Raising a lower bound one operator at a time: 6 electrons in 4 orbitals of [CH₂=N···H···NO]⁻ with H1 1.42 Å from N2 and 1.18 Å from N6

The reacting complex [CH₂=N···H···NO]⁻, with H1 1.42 Å from N2 and 1.18 Å from N6, in a straight line. We keep 6 electrons in 4 delocalized RHF/6-31G* orbitals, named by their main parts, and freeze the other 26. Filled in the mean field: 1 = σ(H1–N6) + σ(H1–N2), 2 = σ(H1–N6) − sp(N2) − σ(H1–N2), 3 = sp(N2) − σ(H1–N2). Empty: 4 = σ*(N2–H1–N6).

Let a_p and b_p remove an up and a down electron from orbital p, and E_pq = a_p†a_q + b_p†b_q. Then H = Σ h_pq E_pq + ½ Σ (pq|rs) (E_pq E_rs − δ_qr E_ps) is defined by these rounded integrals, with h_pq = h_qp and (pq|rs) = (qp|rs) = (rs|pq). Any others are set to zero. That can drop small repulsion integrals, apart from their mean field, which we add to h. With that and the rounding, this H is only a model of the active space. Energies are in millihartree.
h11 = −2662, h22 = −2660, h33 = −2339, h44 = −1774, h12 = 188, h13 = 115, h14 = 50, h23 = −40, h24 = 198, h34 = 96
(11|11) = 612, (11|22) = 440, (11|33) = 370, (11|44) = 596, (22|22) = 594, (22|33) = 511, (22|44) = 448, (33|33) = 567, (33|44) = 401, (44|44) = 636
(12|12) = 138, (13|13) = 52, (14|14) = 124, (23|23) = 82, (24|24) = 64, (34|34) = 59
(11|12) = 92, (11|13) = 26, (11|14) = −11, (11|23) = 81, (11|24) = 24, (11|34) = 60, (22|12) = −95, (22|13) = −23, (22|14) = 29, (22|23) = −23, (22|24) = −72, (22|34) = −43, (33|12) = −96, (33|13) = −52, (33|14) = 10, (33|23) = −37, (33|24) = −63, (33|34) = −82, (44|12) = 55, (44|13) = −4, (44|14) = −55, (44|23) = 72, (44|34) = 46
(12|13) = 63, (12|14) = 21, (12|23) = 43, (12|24) = 81, (12|34) = 69, (13|14) = 36, (13|23) = −7, (13|24) = 44, (13|34) = 34, (14|23) = 8, (14|24) = 30, (14|34) = −3, (23|24) = 13, (23|34) = 26, (24|34) = 44

E₀ is the lowest energy of this finite-basis H for 6 electrons with total spin 0. ⟨H⟩ is linear in the moments γ_pq = ⟨E_pq⟩ and Γ(pq|rs) = ⟨E_pq E_rs⟩ − δ_qr γ_ps, the spin-free one- and two-electron reduced density matrices (RDMs). As H is real, we can take the state to be real, with γ_pq = γ_qp and Γ(pq|rs) = Γ(rs|pq) = Γ(qp|sr). Minimizing ⟨H⟩ over all values of the moments that meet a chosen set of necessary conditions is a semidefinite program, and gives a lower bound (the variational 2-RDM method, or bootstrap).

Our operators are the excitations E_pq, the triplet excitations M_pq = √6 b_p†a_q, the singlet pairs S_pq = b_q a_p + b_p a_q, the triplet pairs T_pq = √6 a_q a_p, the hole pairs S† and T†, and c_p = √2 a_p and c†. The square roots only clear fractions. Averaging a state over all directions of its spin leaves γ and Γ unchanged, so we always do so, for trial states too. Then γ and Γ determine the averages of our operators' products. Normal ordering gives
⟨E_pq†E_rs⟩ = δ_pr γ_qs + Γ(qp|rs)
⟨M_pq†M_rs⟩ = 3δ_pr γ_qs − Γ(qp|rs) − 2Γ(qs|rp)
⟨S_pq†S_rs⟩ = Γ(pr|qs) + Γ(ps|qr)
⟨T_pq†T_rs⟩ = Γ(pr|qs) − Γ(ps|qr)
For holes, add 2δ_pq w_rs + 2δ_rs w_pq − δ_ps w_rq − δ_rq w_ps to each Γ(pq|rs), where w = δ − γ.

The N-representability conditions that we impose are:
- Sum rules, two for the number of electrons and one for the total spin: Σ γ_pp = 6, Σ_r Γ(pq|rr) = 5γ_pq and Σ_r Γ(pr|rq) = −γ_pq.
- Box bounds: 0 ≤ γ_pp ≤ 2, 0 ≤ Γ(pp|qq) ≤ 4, and any other γ is within ±1 and Γ within ±2.
- ⟨A†A⟩ ≥ 0 for each single operator A above.
- The square O†O has ⟨O†O⟩ ≥ 0 for every real combination O of the operators in a chosen basis, so that their moment matrix ⟨A†B⟩ is positive semidefinite. It has a block for each type of operator, and the constant 1 counts as type E. Complete blocks give the P (S, T), Q (S†, T†) and G (E, M) conditions. With only two holes, Q alone would already be exact.

This H is small enough to diagonalize, so we do that first. To make a trial state, we take the main kets of the exact lowest state, and optimize and round their amplitudes. This trial state, which we don't normalize, gives an upper bound. In its kets, pq creates the singlet pair a_p†b_q† + a_q†b_p†, and pp creates a_p†b_p†.
ψ = 500|11 22 33⟩ − 27|22 33 44⟩ − 17|11 22 44⟩ − 16|11 33 44⟩ + 13|11 23 44⟩ + 8|12 33 44⟩ − 5|14 22 33⟩
Its energy is U ≈ −8823.230, and its correlation energy, counted from its first ket, is 14.2. The orbitals hold 1.99, 2.00, 2.00 and 0.01 electrons. By the gap we mean U minus the lower bound, and by a gain or loss a rise or fall of the lower bound. We also solve with complete blocks beforehand, and use that bound and E₀ to judge our progress and decide when to stop.

We start with the operators that act only within orbitals {1, 4}:
Block E: 1, E11, E14, E41, E44
Block M: M11, M14, M41, M44
Block S: S11, S14, S44
Block S†: S11†, S14†, S44†
Block T: T14
Block T†: T14†
Block c: c1, c4
Block c†: c1†, c4†
The bound is then −17466.

At each step we look for single operators or small groups that would rule out the current minimizer, and shortlist them, mainly by cheap estimates that use ψ. We try each candidate by solving again, and keep the one that raises the bound most per operator. Those that we show or work through are picked afterwards: the winner, and a sample that favours large gains and violations. Choices are made before rounding, and ties or very near ties are broken arbitrarily. Gains, losses and computed bounds follow from the rounded gaps, so a very small gain or loss shows as zero. Moments, matrix entries, weights and other diagnostics are each rounded from unrounded values, so they can disagree in the last digits, or show as zero when small. Numbers are computed in floating point unless they are called proved. Proved bounds are rounded outwards, and the windows between them come from the printed numbers, as do percentages. By the minimizer we mean the optimal moments, taken near their analytic centre if they aren't unique.

The dual solution is a certificate: it writes ⟨H⟩ as the bound plus nonnegative terms, such as weighted squares. A term's slack is its value in ψ, so the slacks add up to the gap and show where the bound, or ψ, falls short. In a tight certificate, an operator's square can therefore have a large weight only if the operator nearly annihilates ψ. A certificate's split into squares isn't unique, so squares that we quote in different places can come from different splits.

Step 1. The gap is 8643. We try 48 candidates.
The off-diagonal moments that lower the minimizer's energy most, relative to ψ, are Γ(12|33) = 2 (−0.01 in ψ; coefficient −192 in ⟨H⟩, counting every term with this moment), Γ(12|22) = 2 (0.00 in ψ; coefficient −190 in ⟨H⟩) and Γ(11|12) = −2 (0.00 in ψ; coefficient 184 in ⟨H⟩).
As a check, we then solve for each operator not yet in block E, with these gains: E12 → 1425; E13 → 510; E21 → 1448; E22 → 76; E23 → 1196; E24 → 780; E31 → 517; E32 → 1191; E33 → 76; E34 → 903; E42 → 640; E43 → 729.
And for each not yet in block M: M12 → 1199; M13 → 640; M21 → 1083; M22 → 246; M23 → 1323; M24 → 797; M31 → 679; M32 → 1302; M33 → 246; M34 → 569; M42 → 330; M43 → 485.
And for each not yet in block S: S12 → 286; S13 → 253; S22 → 458; S23 → 607; S24 → 434; S33 → 259; S34 → 336.
And for each not yet in block S†: S12† → 810; S13† → 349; S22† → 726; S23† → 778; S24† → 451; S33† → 356; S34† → 382.
And for each not yet in block T: T12 → 39; T13 → 0; T23 → 0; T24 → 0; T34 → 131.
The best of these is also the best of our candidates. We keep E21. Since E21 puts an electron into the nearly full orbital 2, it nearly annihilates ψ, and its square averages to only 0.0044 there. The new certificate has E21 in the square of E21 + 0.22 E11 + 0.025 E14 − 0.34 + …, with weight 850, and its cross terms with E21 supply all of the coefficient 42 of Γ(12|14) in ⟨H⟩.

Step 2. The gap is 7195. We try 50 candidates, and show 13.
Terms with most slack, taking at most one from each block: 182(2 − Γ(33|34)) has 364; 162(2 + Γ(12|42)) has 324.
(a) The minimizer has Γ(14|32) = −2 (0.00 in ψ; coefficient 16 in ⟨H⟩), γ33 = 2, γ44 = 0.02, Γ(14|41) = −0.01 and Γ(23|32) = −1.99. For O = E14 + E23,
⟨O†O⟩ = [γ44 + Γ(14|41)] + [γ33 + Γ(23|32)] + 2Γ(14|32) = 0.01 + 0.01 − 4.00 = −3.98, against 0.01 in ψ.
Adding E23 would constrain Γ(11|23), Γ(23|44), Γ(12|23), Γ(14|23) and Γ(14|32), whose box-bound terms have slack 285 + 249 + 87 + 32 + 32 = 685. It gains 1347.
(b) The minimizer has Γ(14|23) = −2 (0.00 in ψ; coefficient 16 in ⟨H⟩) and γ22 = 1.99. For O = E14 + E32,
⟨O†O⟩ = [γ44 + Γ(14|41)] + [γ22 + Γ(23|32)] + 2Γ(14|23) = 0.01 + 0.00 − 4.00 = −3.99, against 0.01 in ψ.
Adding E32 would constrain Γ(11|23), Γ(23|44), Γ(12|32), Γ(14|23) and Γ(14|32), whose box-bound terms have slack 285 + 249 + 172 + 32 + 32 = 770. It gains 1350.
Gains from other candidates: E22 → 84; E31 → 873; E34 → 1179; E43 → 995; M13 → 639; M23 → 1299; M32 → 1299; S13 → 253; S23 → 607; S23† → 777; T24 → 114.
We keep E32. Since E32 puts an electron into the nearly full sp(N2) − σ(H1–N2), it nearly annihilates ψ, and its square averages to only 0.0050 there. The new certificate has E32 in the square of E32 + 0.28 E11 + 0.08 E21 − 0.79 + …, with weight 533, and its cross terms with E32 supply all of the coefficient 86 of Γ(12|32) in ⟨H⟩.

Step 3. The gap is 5845. We try 49 candidates, and show 11.
(a) The minimizer has Γ(23|23) = −2 (0.00 in ψ; coefficient 82 in ⟨H⟩) and Γ(12|42) = −2 (0.00 in ψ; coefficient 162 in ⟨H⟩). For A = S14†, B = S22† and C = S33†,
⟨A†A⟩ = 2 − γ11 − γ44 + Γ(11|44) + Γ(14|41) = 0
⟨A†B⟩ = 2Γ(12|42) = −4, ⟨B†B⟩ = 4 − 4γ22 + 2Γ(22|22) = 0
⟨A†C⟩ = 2Γ(13|43) = −4, ⟨B†C⟩ = 2Γ(23|23) = −4, ⟨C†C⟩ = 4 − 4γ33 + 2Γ(33|33) = 0
So O = A + B + C has ⟨O†O⟩ = −24, against less than 0.1 in ψ.
Adding S22† and S33† would constrain Γ(12|42), Γ(12|12), Γ(23|23), Γ(13|43) and 3 more, whose box-bound terms have slack 324 + 276 + 164 + 136 + 342 = 1242. They gain 1240, and separately they gain 724 and 352.
(b) The minimizer has Γ(12|43) = −2 (0.00 in ψ; coefficient 138 in ⟨H⟩), Γ(13|42) = −2 (0.00 in ψ; coefficient 88 in ⟨H⟩), Γ(11|44) = 0.12, Γ(14|41) = −0.06, Γ(22|33) = 3.91 and Γ(23|32) = −1.91. For O = S14 + 0.8 S23,
⟨O†O⟩ = [Γ(11|44) + Γ(14|41)] + 0.64[Γ(22|33) + Γ(23|32)] + 1.6[Γ(12|43) + Γ(13|42)] = 0.06 + 1.28 − 6.40 = −5.06, against 1.3 in ψ.
Adding S23 would constrain Γ(12|43), Γ(12|13), Γ(13|42) and Γ(24|34), whose box-bound terms have slack 276 + 252 + 176 + 171 = 875. It gains 603.
(c) The minimizer has Γ(14|43) = 2 (0.00 in ψ; coefficient −6 in ⟨H⟩), γ44 = 0.07 and Γ(34|43) = −0.04. For O = E14 − E34,
⟨O†O⟩ = [γ44 + Γ(14|41)] + [γ44 + Γ(34|43)] − 2Γ(14|43) = 0.01 + 0.03 − 4.00 = −3.96, against 0.01 in ψ.
Adding E34 would constrain Γ(11|34), Γ(12|34), Γ(34|44), Γ(14|43) and Γ(14|34), whose box-bound terms have slack 298 + 276 + 148 + 97 + 12 = 831. It gains 1166.
Gains from other candidates: E24 → 956; E42 → 1014; M13 → 641; M31 → 630; M34 → 567; S22† → 724; T12 → 35; T12† → 186.
We keep E34, which moves an electron from σ*(N2–H1–N6) to sp(N2) − σ(H1–N2). The new certificate has E34 in the square of E11 + 0.96 E34 + 0.55 E21 − 1.97 + …, with weight 132, and its cross terms with E34 supply all of the coefficient 138 of Γ(12|34) in ⟨H⟩.

Step 4. The gap is 4679. We try 51 candidates.
Terms with most slack: 162(2 + Γ(12|42)) has 324; 156(2 − Γ(13|33)) has 312.
Off the diagonal, the energy is lowered most by Γ(33|34) = 2 (0.00 in ψ; coefficient −164 in ⟨H⟩), Γ(12|24) = −2 (0.02 in ψ; coefficient 162 in ⟨H⟩) and Γ(12|42) = −2 (0.00 in ψ; coefficient 162 in ⟨H⟩).
As a check, we then solve for each operator not yet in block E, with these gains: E12 → 584; E13 → 753; E22 → 351; E23 → 286; E24 → 1089; E31 → 637; E33 → 351; E42 → 1201; E43 → 480.
And for each not yet in block M: M12 → 471; M13 → 334; M21 → 340; M22 → 246; M23 → 267; M24 → 731; M31 → 293; M32 → 297; M33 → 246; M34 → 144; M42 → 568; M43 → 94.
And for each not yet in block S: S12 → 296; S13 → 76; S22 → 456; S23 → 601; S24 → 388; S33 → 257; S34 → 176.
And for each not yet in block S†: S12† → 428; S13† → 127; S22† → 723; S23† → 754; S24† → 364; S33† → 348; S34† → 205.
And for each not yet in block T: T12 → 11; T13 → 8; T23 → 0; T24 → 89; T34 → 39.
And for each not yet in block T†: T12† → 188; T13† → 94; T23† → 0; T24† → 137; T34† → 66.
The best of these is also the best of our candidates. We keep E42.

In tables, O combines the new operators, and perhaps some already in the basis, so that its square has a negative average at the minimizer.

Step 5. The gap is 3478. We try 51 candidates, and show 9.
Off the diagonal, the energy is lowered most by Γ(12|24) = −2 (0.02 in ψ; coefficient 162 in ⟨H⟩), Γ(33|34) = 1.86 (0.00 in ψ; coefficient −164 in ⟨H⟩) and Γ(12|12) = −2 (0.00 in ψ; coefficient 138 in ⟨H⟩).
The minimizer has Γ(13|14) = −2 (0.00 in ψ; coefficient 72 in ⟨H⟩). For A = S11† and B = S34†,
⟨A†A⟩ = 4 − 4γ11 + 2Γ(11|11) = 0.00
⟨A†B⟩ = 2Γ(13|14) = −4, ⟨B†B⟩ = 2 − γ33 − γ44 + Γ(33|44) + Γ(34|43) = 0.08
So O = A + B has ⟨O†O⟩ = −7.9, against 0.01 in ψ.
Adding S34† would constrain Γ(13|14) and Γ(13|44), whose box-bound terms have slack 144 + 43 = 187. It gains 205.
Other candidates:
add | O | ⟨O†O⟩ | in ψ | gain
E13 | E13 + 0.7 E14 + 0.7 E21 | −5.7 | 0.02 | 1109
M22 | M14 − M22 | −12 | <0.1 | 245
M31 | M14 − M31 | −12 | <0.1 | 318
M33 | M14 + M33 | −12 | <0.1 | 245
M34 | M11 − M34 | −8.2 | 0.01 | 321
S22 | S44 + 0.6 S22 | −3.3 | 1.3 | 139
S23 | S14 + 0.8 S23 | −5.0 | 1.3 | 432
T24† | T14† − T24† | −3.8 | 0 | 77
We keep E13. The new certificate has E13 in the square of E13 + 0.9 E14 + 0.75 E21 − 0.8 + …, with weight 84, and its cross terms with E13 supply all of the coefficient 126 of Γ(12|13) in ⟨H⟩.

Step 6. The gap is 2369. We try 45 candidates, and show 13.
Terms with most slack: 138(2 + Γ(12|12)) has 276; 138(2 + Γ(12|43)) has 276.
(a) The minimizer has Γ(12|43) = −2 (0.00 in ψ; coefficient 138 in ⟨H⟩), Γ(13|42) = −2 (0.00 in ψ; coefficient 88 in ⟨H⟩), Γ(11|44) = 0.31, Γ(14|41) = −0.15, Γ(22|33) = 3.69 and Γ(23|32) = −1.85. For O = S14 + 0.8 S23,
⟨O†O⟩ = [Γ(11|44) + Γ(14|41)] + 0.64[Γ(22|33) + Γ(23|32)] + 1.6[Γ(12|43) + Γ(13|42)] = 0.16 + 1.18 − 6.40 = −5.06, against 1.3 in ψ.
Adding S23 would constrain Γ(12|43) and Γ(13|42), whose box-bound terms have slack 276 + 176 = 452. It gains 314.
(b) The minimizer has Γ(12|12) = −2 (0.00 in ψ; coefficient 138 in ⟨H⟩), γ11 = 1.99, γ22 = 1.99 and Γ(12|21) = −1.96. For O = E12 + E21,
⟨O†O⟩ = [γ22 + Γ(12|21)] + [γ11 + Γ(12|21)] + 2Γ(12|12) = 0.03 + 0.03 − 4.00 = −3.94, against 0.02 in ψ.
Adding E12 would constrain Γ(12|12), Γ(12|43), Γ(12|24), Γ(12|23) and Γ(12|31), whose box-bound terms have slack 276 + 276 + 109 + 89 + 76 = 826. It gains 1096.
Gains from other candidates: E23 → 661; M22 → 246; M31 → 0; M33 → 246; M34 → 12; M42 → 27; S13 → 8; S22 and S33 → 466; S22†, S24† and S33† → 974; S23† → 365; c2† → 34.
We keep E12.

Step 7. The gap is 1273. We try 46 candidates, and show 9.
Terms with most slack: 88(2 + Γ(13|42)) has 176; 82(2 + Γ(23|23)) has 164; the square of E32 + 0.9 E11 + 0.84 E21 − 2.41 + … with weight 133 has 147.
(a) The minimizer has Γ(23|24) = −2 (0.00 in ψ; coefficient 26 in ⟨H⟩), Γ(13|42) = −2 (0.00 in ψ; coefficient 88 in ⟨H⟩), γ22 = 2.00, γ33 = 1.80, γ44 = 0.24, Γ(13|23) = −0.11, Γ(13|31) = −1.74, Γ(23|32) = −1.80 and Γ(24|42) = −0.24. For O = E24 + 0.7 E13 + 0.7 E32,
⟨O†O⟩ = [γ44 + Γ(24|42)] + 0.49[γ33 + Γ(13|31)] + 0.49[γ22 + Γ(23|32)] + 1.4Γ(13|42) + 1.4Γ(23|24) + 0.98Γ(13|23) = 0.00 + 0.03 + 0.10 − 2.80 − 2.80 − 0.11 = −5.58, against 0.01 in ψ.
Adding E24 would constrain Γ(13|42), Γ(24|24) and Γ(23|24), whose box-bound terms have slack 176 + 124 + 52 = 352. It gains 509.
(b) The minimizer has Γ(13|13) = −2 (0.00 in ψ; coefficient 52 in ⟨H⟩), γ11 = 1.96, Γ(11|11) = 1.93 and Γ(33|33) = 1.61. For O = S11† + S33†,
⟨O†O⟩ = [4 − 4γ11 + 2Γ(11|11)] + [4 − 4γ33 + 2Γ(33|33)] + 4Γ(13|13) = 0.02 + 0.02 − 8.00 = −7.96, against 0.03 in ψ.
Adding S33† would constrain Γ(34|34) and Γ(13|13), whose box-bound terms have slack 114 + 104 = 218. It gains 229.
Gains from other candidates: E23 → 423; E43 → 277; M21 → 39; M22 → 82; S22† and S33† → 518; S23† → 181; T23† → 172.
We keep E24.

Step 8. The gap is 764. We try 38 candidates, and show 11.
Terms with most slack: 82(2 + Γ(23|23)) has 164; 59(2 + Γ(34|34)) has 114; 52(2 + Γ(13|13)) has 104.
(a) The minimizer has Γ(14|33) = 2 (−0.04 in ψ; coefficient 20 in ⟨H⟩), Γ(14|22) = −2 (−0.04 in ψ; coefficient 58 in ⟨H⟩), γ22 = 1.98, γ33 = 1.81, γ44 = 0.26, Γ(14|41) = −0.21, Γ(22|22) = 1.96, Γ(22|33) = 3.58 and Γ(33|33) = 1.62. For O = E14 + 0.7 E22 − 0.7 E33,
⟨O†O⟩ = [γ44 + Γ(14|41)] + 0.49[γ22 + Γ(22|22)] + 0.49[γ33 + Γ(33|33)] + 1.4Γ(14|22) − 1.4Γ(14|33) − 0.98Γ(22|33) = 0.05 + 1.93 + 1.68 − 2.80 − 2.80 − 3.51 = −5.45, against 0.01 in ψ.
Adding E22 and E33 would constrain Γ(23|33), Γ(14|22), Γ(14|33) and Γ(12|33), whose box-bound terms have slack 56 + 40 + 35 + 32 = 163. They gain 239, and separately they gain 239 and 239.
(b) The minimizer has Γ(23|23) = −2 (0.00 in ψ; coefficient 82 in ⟨H⟩) and Γ(23|32) = −1.79. For O = E23 + E32,
⟨O†O⟩ = [γ33 + Γ(23|32)] + [γ22 + Γ(23|32)] + 2Γ(23|23) = 0.02 + 0.19 − 4.00 = −3.79, against 0.01 in ψ.
Adding E23 would constrain Γ(23|23) and Γ(23|43), whose box-bound terms have slack 164 + 104 = 268. It gains 381.
(c) The minimizer has Γ(13|13) = −2 (0.00 in ψ; coefficient 52 in ⟨H⟩), γ11 = 1.95 and Γ(11|11) = 1.92. For O = S11† + S33†,
⟨O†O⟩ = [4 − 4γ11 + 2Γ(11|11)] + [4 − 4γ33 + 2Γ(33|33)] + 4Γ(13|13) = 0.04 + 0.00 − 8.00 = −7.96, against 0.03 in ψ.
Adding S33† would constrain Γ(34|34) and Γ(13|13), whose box-bound terms have slack 114 + 104 = 218. It gains 235.
Gains from other candidates: E22 → 239; E22, E33 and E43 → 458; E31 → 167; E33 → 239; M22 → 74; M33 → 74; S23 → 7; S33 → 142.
We keep E23.

Step 9. The gap is 383. We try 41 candidates, and show 9.
Terms with most slack: 59(2 + Γ(34|34)) has 114; 52(2 + Γ(13|13)) has 104; 34(2 + Γ(14|22)) has 66.
Off the diagonal, the energy is lowered most by Γ(23|33) = 1.99 (0.00 in ψ; coefficient −74 in ⟨H⟩), Γ(34|34) = −2 (−0.07 in ψ; coefficient 59 in ⟨H⟩) and Γ(14|22) = −2 (−0.04 in ψ; coefficient 58 in ⟨H⟩).
add | O | ⟨O†O⟩ | in ψ | gain
E22 | E22 + 0.9 E14 + 0.9 E23 − 0.6 E11 | −6.5 | 0.63 | 131
E22, E33 | E23 + 0.7 E22 − 0.7 E33 | −5.6 | <0.01 | 131
E31 | E13 + E31 | −4.0 | 0.02 | 117
M22 | M14 − M22 | −3.9 | 0.02 | 73
M22, M23, M33 | M23 − 0.7 M22 + 0.7 M33 | −17 | <0.1 | 130
M22, M32 | M22 − M32 | −12 | <0.1 | 135
M33 | M14 + M33 | −3.8 | 0.02 | 73
S33 | S44 + 0.6 S33 | −3.3 | 1.3 | 129
S33† | S11† + S33† | −8.0 | 0.03 | 219
We keep S33†, which puts a singlet pair into sp(N2) − σ(H1–N2).

Step 10. The gap is 163.8. We try 36 candidates, and show 8.
Slack in each block or other part of the certificate, leaving out any that rounds to zero: box bounds 131, single operators 1, E 29, M 1, S† 2.
(a) The minimizer has Γ(23|33) = 1.99 (0.00 in ψ; coefficient −74 in ⟨H⟩), γ22 = 1.99, γ23 = −0.01, γ33 = 1.97, Γ(22|33) = 3.93, Γ(23|32) = −1.97 and Γ(33|33) = 1.96. For O = S23† − S33†,
⟨O†O⟩ = [2 − γ22 − γ33 + Γ(22|33) + Γ(23|32)] + [4 − 4γ33 + 2Γ(33|33)] − 2[2Γ(23|33) − 2γ23] = 0.00 + 0.04 − 8.00 = −7.96, against less than 0.01 in ψ.
Adding S23† gains 63.1.
(b) The minimizer has Γ(14|22) = −2 (−0.04 in ψ; coefficient 58 in ⟨H⟩), γ44 = 0.06, Γ(11|44) = 0.07, Γ(12|24) = 0.00, Γ(14|41) = −0.03 and Γ(22|22) = 1.99. For O = M14 − M22,
⟨O†O⟩ = [3γ44 − 2Γ(11|44) − Γ(14|41)] + [3γ22 − 3Γ(22|22)] + 2[2Γ(12|24) + Γ(14|22)] = 0.07 + 0.00 − 4.00 = −3.93, against 0.02 in ψ.
Adding M22 would constrain Γ(14|22), whose box-bound term has slack 57. It gains 74.6.
(c) The minimizer has Γ(14|22) = −2 (−0.04 in ψ; coefficient 58 in ⟨H⟩). For A = T12† and B = T24†,
⟨A†A⟩ = 6 − 3γ11 − 3γ22 + Γ(11|22) − Γ(12|21) = 0
⟨A†B⟩ = 3γ14 + Γ(12|24) − Γ(14|22) = 2.01, ⟨B†B⟩ = 6 − 3γ22 − 3γ44 + Γ(22|44) − Γ(24|42) = 0
So O = A − B has ⟨O†O⟩ = −4.0, against 0 in ψ.
Adding T12† and T24† would constrain Γ(14|22), whose box-bound term has slack 57. They gain 75.5, and separately they gain 0.1 and 0.0.
Gains from other candidates: E22 → 132.9; E33 → 132.9; M22 and M23 → 130.9; M31 → 7.5; M32 → 4.5.
We keep E22.

Step 11. The gap is 30.9. We try 34 candidates.
Terms with most slack: the square of E13 + 0.53 E34 + 0.41 E24 − 0.61 + … with weight 346 has 17.
Off the diagonal, the energy is lowered most by Γ(24|34) = −0.22 (−0.05 in ψ; coefficient 88 in ⟨H⟩), Γ(13|14) = −0.17 (0.00 in ψ; coefficient 72 in ⟨H⟩) and Γ(14|14) = −0.19 (−0.11 in ψ; coefficient 124 in ⟨H⟩).
As a check, we then solve for each operator not yet in block E, with these gains: E31 → 12.4; E33 → 0.0; E43 → 6.7.
And for each not yet in block M: M12 → 0.0; M13 → 6.0; M21 → 0.2; M22 → 0.2; M23 → 0.6; M24 → 0.5; M31 → 8.1; M32 → 3.4; M33 → 0.2; M34 → 3.3; M42 → 0.4; M43 → 1.3.
And for each not yet in block S: S12 → 0.0; S13 → 0.1; S22 → 0.0; S23 → 1.3; S24 → 0.0; S33 → 0.0; S34 → 3.1.
And for each not yet in block S†: S12† → 1.2; S13† → 5.2; S22† → 2.9; S23† → 7.8; S24† → 0.1; S34† → 10.3.
And for each not yet in block T†: T12† → 0.0; T13† → 1.0; T23† → 1.8; T24† → 0.9; T34† → 0.0.
The best of these is also the best of our candidates. We keep E31. The operator E31 − E21 puts an electron into the combination of orbitals φ3 − φ2 (where φ_p is orbital p), which already holds 2.00 electrons. So its square averages to only 0.0012 in ψ, against 0.0036 for E31 alone. The new certificate has E31 in the square of E14 + 0.98 E24 + 0.64 E34 + 0.29 E31 − 0.15 E21 + …, with weight 122, and its cross terms with E31 supply all of the coefficient 72 of Γ(13|14) in ⟨H⟩.

Steps 12 to 17, showing only what we keep:
step | gap | add | O | ⟨O†O⟩ | in ψ | gain
12 | 18.45 | S23† | S23† + 0.1 S44† | −0.067 | 0.022 | 9.96
13 | 8.49 | S22† | S22† + 0.7 S33† + 0.1 S44† | −0.062 | 0.0078 | 3.00
14 | 5.49 | E43 | E24 + E34 + 0.1 E42 + 0.1 E43 | −0.013 | 0.0072 | 2.25
15 | 3.24 | S12† | S12† + 0.9 S11† + 0.1 S44† | −0.035 | 0.0050 | 1.48
16 | 1.759 | S24† | S14† + S24† | −0.010 | 0.0004 | 1.239
17 | 0.520 | S13† | S13† − S33† − 0.05 S44† | −0.011 | 0.0010 | 0.468

With 17 operators added, the bound is −8823.282 and the gap is 0.052. We stop here, because little is left to gain in this way.

If a square averages to −v at the minimizer, forcing it up to zero should raise the bound by about kv²/2, where k is its stiffness. A new operator often gains more than that, since it allows other squares too. One extra solve gives the stiffness of every square: 1/k = gᵀ(∇²Φ)⁻¹g, where g is the gradient of that average with respect to the independent moments, and Φ = −μ Σ log det is the interior-point solver's barrier, summed over the blocks and scalar inequalities, at the central path's point with μ = gap/200. These estimates can be a poor guide, so we leave them out at steps where box bounds account for much of the gap, and out of a step's table, or its set of worked examples, if that has an estimate far above the gap.

To judge what completing one block would gain, we can add up kv²/2 over the negative eigenvectors that it would have at the last minimizer:
block | lowest eigenvalue | Σ kv²/2 | gain
E | 0 | 0 | 0.000
M | −0.00060 | 0.006 | 0.013
S | 0.0002 | 0 | 0.000
S† | −0.00025 | 0.002 | 0.013
T | 0.014 | 0 | 0.000
T† | −0.00060 | 0.012 | 0.013
Completing every block, which gives all of P, Q and G, would leave a gap of 0.039. Adding the T1 and T2 conditions as well, ⟨O†O + OO†⟩ ≥ 0 for every cubic O, would leave 0.039.

To see which of the first 16 choices still matter, we take each out of the final basis in turn:
operators | gain when added | loss if removed now
E21 | 1448 | 0.086
E32 | 1350 | 0.763
E34 | 1166 | 173.5
E42 | 1201 | 0.631
E13 | 1109 | 0.475
E12 | 1096 | 0.156
E24 | 509 | 12.73
E23 | 381 | 0.456
S33† | 219 | 3.77
E22 | 132.9 | 0.512
E31 | 12.4 | 11.73
S23† | 9.96 | 4.08
S22† | 3.00 | 3.74
E43 | 2.25 | 1.435
S12† | 1.48 | 1.964
S24† | 1.239 | 0.647

A cheaper search takes the candidate with the highest score per operator at each step, without trying the others. Let −v be the lowest eigenvalue that the candidate's block would have at the minimizer, and s the average in ψ of that eigenvector's square. To offset the factors √6, we divide the violations in blocks M, T and T† by 3 before comparing them. From the same start, each score picks up to 13 operators, and stops sooner if it finds no candidate that fits. These are its picks, and the gap after each:
By the violation v: S22† → 7917; S33† → 7396; S24† → 6624; S23† → 4495; S34† → 3765; S12† → 2653; S13† → 2043; E23 → 1620; E13 → 589; E24 → 121.6; E33 → 7.98; E32 → 0.697; E34 → 0.273.
By the relative violation v/(v + s): T12† → 8603; T23† → 8451; M24 → 7370; T13† → 7314; S24† → 7053; S12† → 6152; T24† → 6040; M33 → 5900; M21 → 5868; M12 → 5268; M34 → 2886; S13† → 2132; M32 → 1546.
By their product v²/(v + s): S33† → 8287; S22† → 7396; S24† → 6624; S23† → 4495; S34† → 3765; S12† → 2653; S13† → 2043; E23 → 1620; E13 → 589; E24 → 121.6; E21 → 8.91; E32 → 0.701; T12† → 0.536.
The search above left 5.49 after 13 operators.

The sum-of-squares certificate for the conditions that we chose, rounded to rational numbers and verified in exact arithmetic, proves E₀ ≥ −8823.282. These are some of its main squares:
weight | operator | slack
637 | S12† + 0.16 S11† + 0.11 S24† + 0.06 S14† + … | 0.002
498 | S23† + 0.21 S14† − 0.15 S24† + 0.15 S11† + … | 0.0003
330 | S22† + 0.2 S14† − 0.19 S24† + 0.18 S11† + … | 0.002
295 | S11† + 0.14 S33† + 0.06 S44† + 0.04 S24† + … | 0.001
262 | E34 + 0.58 E23 + 0.49 E22 − 1.91 + … | 0.023
244 | E14 − 0.44 E24 − 0.22 E11 + 0.79 + … | 0.005
To see why S11† and S44† go together, note that S11†|22 33 44⟩ = S44†|11 22 33⟩. These kets have amplitudes −27 and 500 in ψ, so they cancel in S11† + 0.054 S44†. Its square averages to 0 in ψ, against 0.012 for S11† alone.

With the trial state, we have proved −8823.282 ≤ E₀ ≤ −8823.230, a window of 0.052, or 0.37% of ψ's correlation energy. Our earlier diagonalization gave E₀ ≈ −8823.269, so the lower bound is off by 0.013 and the upper by 0.039.